Foreseeing from small pieces where a 2-RDM bound needs help: 6 electrons in 6 orbitals of the molecule CC=C1CC1F with its C4–C5 bond stretched to 2.30 Å

The molecule C₅H₇F (SMILES CC=C1CC1F, with its heavy atoms numbered from the left), with its C4–C5 bond stretched from 1.51 to 2.30 Å. Bond lengths in Å: C3–C4 1.47; C4–H11 1.08. We keep 6 electrons in 6 localized RHF/6-31G orbitals, and freeze the other 40. Filled in the mean field: 1 = σ(C3–C4), 2 = σ(C4–H11), 3 = p(C4) − p(C5). Empty: 4 = σ*(C4–C5), 5 = σ*(C4–H11), 6 = σ*(C3–C4).

H = Σ h_pq E_pq + ½ Σ (pq|rs)(E_pq E_rs − δ_qr E_ps), where E_pq = a_p†a_q + b_p†b_q, and a and b annihilate up and down electrons. Our bounds are for this finite model, defined by these rounded integrals, with h_pq = h_qp, (pq|rs) = (qp|rs) = (rs|pq) and all others zero. Repulsion integrals under 12 were replaced by their mean field. All energies are in millihartree.
h11 = −3040, h22 = −2847, h33 = −2176, h44 = −1927, h55 = −1935, h66 = −2026, h12 = −121, h13 = −25, h14 = −117, h15 = −58, h16 = 206, h23 = −10, h25 = −285, h26 = 54, h34 = −394, h36 = −32, h45 = 18, h46 = 105, h56 = 40
(11|11) = 694, (11|22) = 399, (11|33) = 401, (11|44) = 382, (11|55) = 404, (11|66) = 642, (22|22) = 691, (22|33) = 346, (22|44) = 336, (22|55) = 642, (22|66) = 416, (33|33) = 388, (33|44) = 400, (33|55) = 339, (33|66) = 394, (44|44) = 444, (44|55) = 331, (44|66) = 383, (55|55) = 645, (55|66) = 421, (66|66) = 645
(12|12) = 15, (13|13) = 40, (14|14) = 25, (15|15) = 18, (16|16) = 146, (23|23) = 20, (24|24) = 20, (25|25) = 157, (26|26) = 22, (34|34) = 150, (35|35) = 12, (36|36) = 17, (45|45) = 14, (46|46) = 22, (56|56) = 22
(11|13) = −13, (11|14) = 52, (11|25) = 95, (11|26) = −33, (11|34) = 91, (11|36) = 28, (22|12) = 18, (22|13) = −19, (22|14) = 13, (22|15) = 29, (22|16) = −88, (22|34) = 124, (22|46) = −32, (33|16) = −28, (33|25) = 61, (44|13) = 18, (44|16) = −31, (44|25) = 64, (44|34) = −30, (55|13) = −21, (55|14) = 14, (55|15) = 22, (55|16) = −92, (55|25) = −14, (55|34) = 122, (55|46) = −30, (66|14) = 51, (66|25) = 102, (66|26) = −26, (66|34) = 92, (66|36) = 20
(12|15) = 14, (12|16) = −12, (12|26) = −13, (12|56) = −13, (13|14) = 17, (13|16) = 24, (13|23) = 12, (13|24) = 12, (13|34) = −39, (13|36) = −12, (15|56) = −17, (16|25) = −37, (16|34) = −57, (16|46) = 31, (23|24) = 19, (23|35) = 13, (23|45) = 14, (24|35) = 13, (24|45) = 14, (25|34) = 43, (26|56) = 17, (34|46) = −19, (35|45) = 12, (36|46) = 13

We want to raise a lower bound on the energy E of the lowest singlet. In a large molecule, trying every condition would be too slow. Can small pieces of it, as in the method of increments, tell us which to add? The variational 2-RDM (two-electron reduced density matrix) lower bound, or bootstrap, is a semidefinite program. Its unknowns are the one- and two-body moments (expectation values), and it minimizes ⟨H⟩ under conditions that the true state meets. The moments that it finds, the minimizer, need not be those of any state. They can be taken real, and averaged over spin rotations. We start with the sum rules ⟨N⟩ = 6, ⟨E_pq N⟩ = 6⟨E_pq⟩ and ⟨S²⟩ = 0, and with ⟨O†O⟩ ≥ 0 for every O that removes two electrons (the P condition), adds two (Q) or moves one (G). At each step we try several further conditions, and keep the cheapest that gains at least two thirds as much as the best.

For orbital 1, say, α1 = a1†a1, β1 = b1†b1, α1′ = 1 − α1, n1 = E11, m1 = 2 − n1, S1 is its spin, and z1, s1 and d1 project on zero, single and double occupation. A configuration lists the number of electrons in each orbital. The upper bound comes from a truncated configuration-interaction (CI) trial state, here multireference CISD (up to two electrons moved from 222000 or 220200), at −9997.014. Its main configurations, with their weights rounded down, are 222000 90.3%, 220200 7.5%, 202020 0.66%, 022002 0.42%, 121101 0.19%, 211110 0.19%. We build several such states with the help of full CI, which is affordable here, and pick one with a small error. Full CI also guides the search, by showing how much is left to gain. Numbers are computed in floating point unless they are called proved. Proved bounds are rounded outwards. Unproved energies and gains can be off by 1 in their last digit, as we round them so that they add up. Working uses the printed numbers, an expectation value given without working uses the unrounded moments, and a 0 may be a small number rounded.

We group each empty orbital with the filled one with which it has the largest exchange integral (pq|pq), which gives {1,6}, {2,5} and {3,4}. A piece is a few of these groups, with the other orbitals frozen at their mean-field occupations. P, Q and G are exact for two electrons or two holes, so the error starts with pairs of groups. We compare them with the lowest singlet of each such piece that has two to four empty orbitals.
piece | filled orbitals | largest integral that excites both | gap
{1,2,5,6} | σ(C3–C4) and σ(C4–H11) | (16|25) = −37 | 0.516
{1,3,4,6} | σ(C3–C4) and orbital 3 | (16|34) = −57 | 0.775
{2,3,4,5} | σ(C4–H11) and orbital 3 | (25|34) = 43 | 1.657
If these errors simply added, the whole bound's would be 2.948.

Step 1. P, Q and G give −10001.256, which leaves a gap of 4.242. We show a few of the moments, rounded, in units of 10⁻⁴. We mostly pick ones that differ a lot from the trial state's, or that a test below depends on.
moment | meaning | trial state | minimizer
d5 | σ*(C4–H11) doubly occupied | 74 | 95
z2 | σ(C4–H11) empty | 74 | 97
m2n4 | holes in σ(C4–H11) times electrons in σ*(C4–C5) | 52 | 137
n4n6 | electrons in σ*(C4–C5) times electrons in σ*(C3–C4) | 45 | 127
S2·S4 | spin correlation of σ(C4–H11) and σ*(C4–C5) | 2 | 9
E52² | a pair from σ(C4–H11) to σ*(C4–H11) | −1686 | −1845
E32E54 | electrons from σ(C4–H11) to orbital 3 and from σ*(C4–C5) to σ*(C4–H11) | −323 | −476
Against the trial state, the minimizer changes the terms of H that move no electrons by +5.95. Among the others, it saves most on moving a pair from σ(C4–H11) to σ*(C4–H11) (−2.49), then two electrons from σ(C3–C4) and orbital 3 to σ*(C4–C5) and σ*(C3–C4) (−1.69), then two electrons from σ(C4–H11) and orbital 3 to σ*(C4–C5) and σ*(C4–H11) (−1.36).
With K = n4 + n5 + n6 electrons excited, ⟨K(K − 1)⟩/⟨K⟩ would be 1 for double excitations alone. It is 1.04 in the trial state and 1.26 in the minimizer, whose excitations come in larger bunches.

To find the numbered tests, we scan thousands of simple inequalities at the minimizer, and pick a few that it breaks, favouring short ones with a large estimated gain.

(1) W = S2·S3 − 3 S2·S4 vanishes unless σ(C4–H11) has an unpaired electron. If only orbital 3 has one too, W ≥ −¾, and if only 4 has, W ≥ −¾. If both have, W is −½ in the quartet and ½ ± ½√13 in the doublets. So, rounding down, W ≥ −(11/8) s2.
⟨(11/8) s2 + S2·S3 − 3 S2·S4⟩ = (11/8)(11) + (−11) − 3(9) ≈ −22.9, which is impossible. The trial state gives 18.9.

Erdahl's T2 condition is ⟨O†O + OO†⟩ ≥ 0 for any sum O of products of a creator followed by two annihilators. The three-body terms cancel.
(2) This tests the amplitude for moving two electrons from σ(C4–H11) and σ*(C4–C5) to orbital 3 and σ*(C4–H11) with the T2 operators u = b5†a2a5 and v = b4†a3a5, writing (u,v) for ⟨u†v + vu†⟩.
(u,u) = ⟨α2α5β5′ + α2′α5′β5⟩ = ⟨½ n5 − d5 + ⅔ S2·S5⟩ = ½(202) − 95 + ⅔(−6) = 2
(v,v) = ⟨α3β4′α5 + α3′β4α5′⟩ = ⟨½ n5 + ¼ m3n4 − ¼ m3n5 − ¼ n4n5 + ⅓ S3·S4 + ⅓ S3·S5 + ⅓ S4·S5⟩ = ½(202) + ¼(3235) − ¼(124) − ¼(129) + ⅓(−25) + ⅓(8) + ⅓(−11) ≈ 837
(u,v) = ⟨−a3†b5†b4a2⟩ = ⟨−⅓ E32E54 − ⅙ E52E34⟩ = −⅓(−476) − ⅙(257) ≈ 116
For O = 9u − v, (O,O) = 81(2) + 837 − 18(116) = −1089, which is impossible. The trial state gives 225.

T1 is like T2, but for products of three annihilators. Braces limit O to some orbitals. Doublet or quartet limits O to that spin. We can ask that a few orbitals have a positive reduced density matrix, with only the electron numbers and spins that the other orbitals can complete. Its higher moments are new unknowns, shared with any other condition on those orbitals.
A condition's cost is its number of Lagrange multipliers: one for an equation or inequality, and r(r + 1)/2 for each spin block with r rows, which makes 2034 for P, Q and G. Its gain is the rise in the bound when we add it and solve again. Its gain in its piece is defined in the same way, for the piece made of its own orbitals, with the conditions kept so far that lie there.
condition | cost | gain in its piece | gain
T1 on {1,2,5,6} | 220 | 0.497 | 0.487
quartet T2 on {1,2,5,6} | 300 | 0.497 | 0.357
quartet T2 on {1,3,4,6} | 300 | 0.633 | 0.539
quartet T2 on {2,3,4,5} | 300 | 1.605 | 1.422
density matrix of {1,3,4,6} | 860 | 0.775 | 0.751
density matrix of {2,3,4,5} | 860 | 1.657 | 1.582
We keep quartet T2 on {2,3,4,5}, and the gap falls to 2.820.

Step 2.
moment | meaning | trial state | minimizer
m2n5 | holes in σ(C4–H11) times electrons in σ*(C4–H11) | 319 | 356
m2n6 | holes in σ(C4–H11) times electrons in σ*(C3–C4) | 11 | 88
n5n6 | electrons in σ*(C4–H11) times electrons in σ*(C3–C4) | 7 | 81
E61² | a pair from σ(C3–C4) to σ*(C3–C4) | −1356 | −1438
E61E43 | electrons from σ(C3–C4) to σ*(C3–C4) and from orbital 3 to σ*(C4–C5) | 867 | 1009
⟨K(K − 1)⟩/⟨K⟩ is 1.21, against 1.04 in the trial state.

The negative eigenvalues of the whole T1 matrix, over spin orbitals, add up to −743 in those units, with most weight on products of the orbitals 146 (8%), 136 (8%), 346 (8%) and 245 (7%). Those of T2 add up to −3333, led by 4†16 (3%), 4†34 (3%), 1†34 (3%) and 3†16 (3%).

(3) This tests the amplitude for moving an electron from orbital 3 to σ*(C3–C4) with the T2 operators u = E35a2, v = E62a5 and w = E65a2.
(u,u) = ⟨m2 − ½ m2m3 − ½ m2n5 + ½ m3n5 − 2 S3·S5⟩ = 14
(v,v) = ⟨n5 − ½ m2n5 + ½ m2n6 − ½ n5n6 − 2 S2·S6⟩ = 4
(w,w) = ⟨n5 − ½ m2n5 + ½ m2n6 − ½ n5n6 − 2 S5·S6⟩ = 18
(u,v) = ⟨−½ E62E23 − ½ E53E65⟩ = 18
(u,w) = ⟨½ E63m2 + E53E65⟩ = −31
(v,w) = ⟨−½ n5 + ¼ m2n5 − ¼ m2n6 + ¼ n5n6 − S2·S5 + S2·S6 + S5·S6⟩ = 7
For O = u − v + w, (O,O) = 14 + 4 + 18 − 2(18) + 2(−31) − 2(7) = −76, which is impossible. The trial state gives 48.

condition | cost | gain in its piece | gain
T1 on {1,2,5,6} | 220 | 0.497 | 0.205
T1 on {1,3,4,6} | 220 | 0.633 | 0.522
T1 on {2,3,4,5} | 220 | 0.000 | 0.021
quartet T2 on {1,2,5,6} | 300 | 0.497 | 0.101
density matrix of {1,3,4,6} | 860 | 0.775 | 0.712
density matrix of {2,3,4,5} | 860 | 0.052 | 0.160
The last addition has cut the gain of the density matrix of {2,3,4,5} from 1.582 to 0.160. We keep T1 on {1,3,4,6}, and the gap falls to 2.298.

Step 3.
moment | meaning | trial state | minimizer
m1m2 | holes in σ(C3–C4) times holes in σ(C4–H11) | 9 | 71
m2n6 | holes in σ(C4–H11) times electrons in σ*(C3–C4) | 11 | 75
E21² | a pair from σ(C3–C4) to σ(C4–H11) | 23 | 61
E52² | a pair from σ(C4–H11) to σ*(C4–H11) | −1686 | −1751
E52E43 | electrons from σ(C4–H11) to σ*(C4–H11) and from orbital 3 to σ*(C4–C5) | −560 | −714

(4) This tests the amplitude for moving a pair from σ(C3–C4) to σ(C4–H11) with the T2 operators u = b1†a2a5, v = b1†a1a5 and w = b2†a1a5.
(u,u) = ⟨β1′α2α5 + β1α2′α5′⟩ = ⟨½ m2 − ¼ m1m2 + ¼ m1n5 − ¼ m2n5 + ⅓ S1·S2 + ⅓ S1·S5 + ⅓ S2·S5⟩ = ½(201) − ¼(71) + ¼(65) − ¼(354) + ⅓(−8) + ⅓(4) + ⅓(−9) ≈ 6.2
(v,v) = ⟨α1β1′α5 + α1′β1α5′⟩ = ⟨½ m1 − z1 + ⅔ S1·S5⟩ = ½(167) − 56 + ⅔(4) ≈ 30
(w,w) = ⟨α1β2′α5 + α1′β2α5′⟩ = ⟨½ m1 − ¼ m1m2 − ¼ m1n5 + ¼ m2n5 + ⅓ S1·S2 + ⅓ S1·S5 + ⅓ S2·S5⟩ = ½(167) − ¼(71) − ¼(65) + ¼(354) + ⅓(−8) + ⅓(4) + ⅓(−9) ≈ 134
(u,v) = ⟨−a2†a1 + a2†a1β1′ + a2†a1α5⟩ = ⟨−½ E21 + ½ E21m1 + ⅙ E21n5 − ⅙ E51E25⟩ = −½(39) + ½(9) + ⅙(24) − ⅙(−9) = −9.5
(u,w) = ⟨−a2†b2†b1a1⟩ = ⟨−½ E21²⟩ = −½(61) = −30.5
(v,w) = ⟨b2†b1α1′ − b2†b1α5⟩ = ⟨½ E21m1 − ⅓ E21n5 − ⅙ E51E25⟩ = ½(9) − ⅓(24) − ⅙(−9) = −2
For O = 4u + v + w, (O,O) = 16(6.2) + 30 + 134 + 8(−9.5) + 8(−30.5) + 2(−2) ≈ −61, which is impossible. The trial state gives 154.

T2′ extends T2 by letting each of its two squares add its own single annihilators, on any of the same orbitals, to O.
condition | cost | gain in its piece | gain
quartet T2 on {1,2,5,6} | 300 | 0.497 | 0.095
quartet T2 on {1,3,4,6} | 300 | 0.000 | 0.040
density matrix of {1,2,5,6} | 860 | 0.516 | 0.540
density matrix of {1,3,4,6} | 860 | 0.142 | 0.190
density matrix of {2,3,4,5} | 860 | 0.052 | 0.191
T2′ on {1,3,4,6} | 2928 | 0.142 | 0.098
We keep the density matrix of {1,2,5,6}, and the gap falls to 1.758.

Step 4.
moment | meaning | trial state | minimizer
m2 | holes in σ(C4–H11) | 177 | 198
n5 | electrons in σ*(C4–H11) | 175 | 192
m2n4 | holes in σ(C4–H11) times electrons in σ*(C4–C5) | 52 | 83
E52² | a pair from σ(C4–H11) to σ*(C4–H11) | −1686 | −1736
E52E43 | electrons from σ(C4–H11) to σ*(C4–H11) and from orbital 3 to σ*(C4–C5) | −560 | −733
Against the trial state, the minimizer changes the terms of H that move no electrons by +3.64. Among the others, it saves most on moving two electrons from σ(C4–H11) and orbital 3 to σ*(C4–C5) and σ*(C4–H11) (−1.50), then a pair from σ(C4–H11) to σ*(C4–H11) (−0.78), then a pair from σ(C3–C4) to σ*(C3–C4) (−0.77).

The negative eigenvalues of T1 add up to −227, led by 234 (11%), 156 (9%), 146 (8%) and 235 (7%). Those of T2 add up to −925, led by 4†34 (6%), 3†34 (5%), 2†34 (4%) and 3†16 (4%).

condition | cost | gain in its piece | gain
T1 on {1,2,5,6} | 220 | 0.000 | 0.000
T1 on {2,3,4,5} | 220 | 0.000 | 0.031
density matrix of {2,3,4,5} | 860 | 0.052 | 0.201
T2′ on {1,3,4,6} | 2928 | 0.142 | 0.123
We keep the density matrix of {2,3,4,5}, and the gap falls to 1.557.

Step 5.
moment | meaning | trial state | minimizer
m1 | holes in σ(C3–C4) | 144 | 158
m2 | holes in σ(C4–H11) | 177 | 196
n5 | electrons in σ*(C4–H11) | 175 | 190
E52E43 | electrons from σ(C4–H11) to σ*(C4–H11) and from orbital 3 to σ*(C4–C5) | −560 | −699
E61E43 | electrons from σ(C3–C4) to σ*(C3–C4) and from orbital 3 to σ*(C4–C5) | 867 | 943

condition | cost | gain in its piece | gain
T1 on {1,2,5,6} | 220 | 0.000 | 0.000
quartet T2 on {1,3,4,6} | 300 | 0.000 | 0.026
density matrix of {1,3,4,6} | 860 | 0.142 | 0.229
T2′ on {1,3,4,6} | 2928 | 0.142 | 0.102
T2′ on {2,3,4,5} | 2928 | 0.000 | 0.000
We keep the density matrix of {1,3,4,6}, and the gap falls to 1.328.

In one more step we solve with 3 conditions, but find none that narrows the gap, so we stop.

At four of the five steps, a condition with the largest gain in its piece also gained most in the whole. But at one of those steps it shared that largest gain with one that did worse in the whole. These five additions cost 3100. Leaving out each addition in turn would lose 0.000, 0.000, 0.614, 0.181 and 0.229. So quartet T2 on {2,3,4,5}, for one, could now be dropped. For comparison, P, Q and G would leave 1.146 with all of T1 at a cost of 2695, or 0.478 with all of T2′ at a cost of 30201.

For the conditions that we kept, the Lagrange multipliers write H as a constant plus terms with nonnegative expectation values (a sum-of-squares certificate, too long to print). Rounding them and the trial state, checking in exact arithmetic and rounding the result outwards proves −9998.344 ≤ E ≤ −9997.014.
Evaluating the certificate in the trial state shows where the remaining gap is, rounded so as to add up: 0.087 in P, 0.214 in Q, 0.599 in G, 0.109 in the density matrix of {1,2,5,6}, 0.120 in the density matrix of {2,3,4,5} and 0.199 in the density matrix of {1,3,4,6}. The other conditions have under 0.001 each. Full CI gives −9997.418, so 0.404 of the gap is the trial state's own error.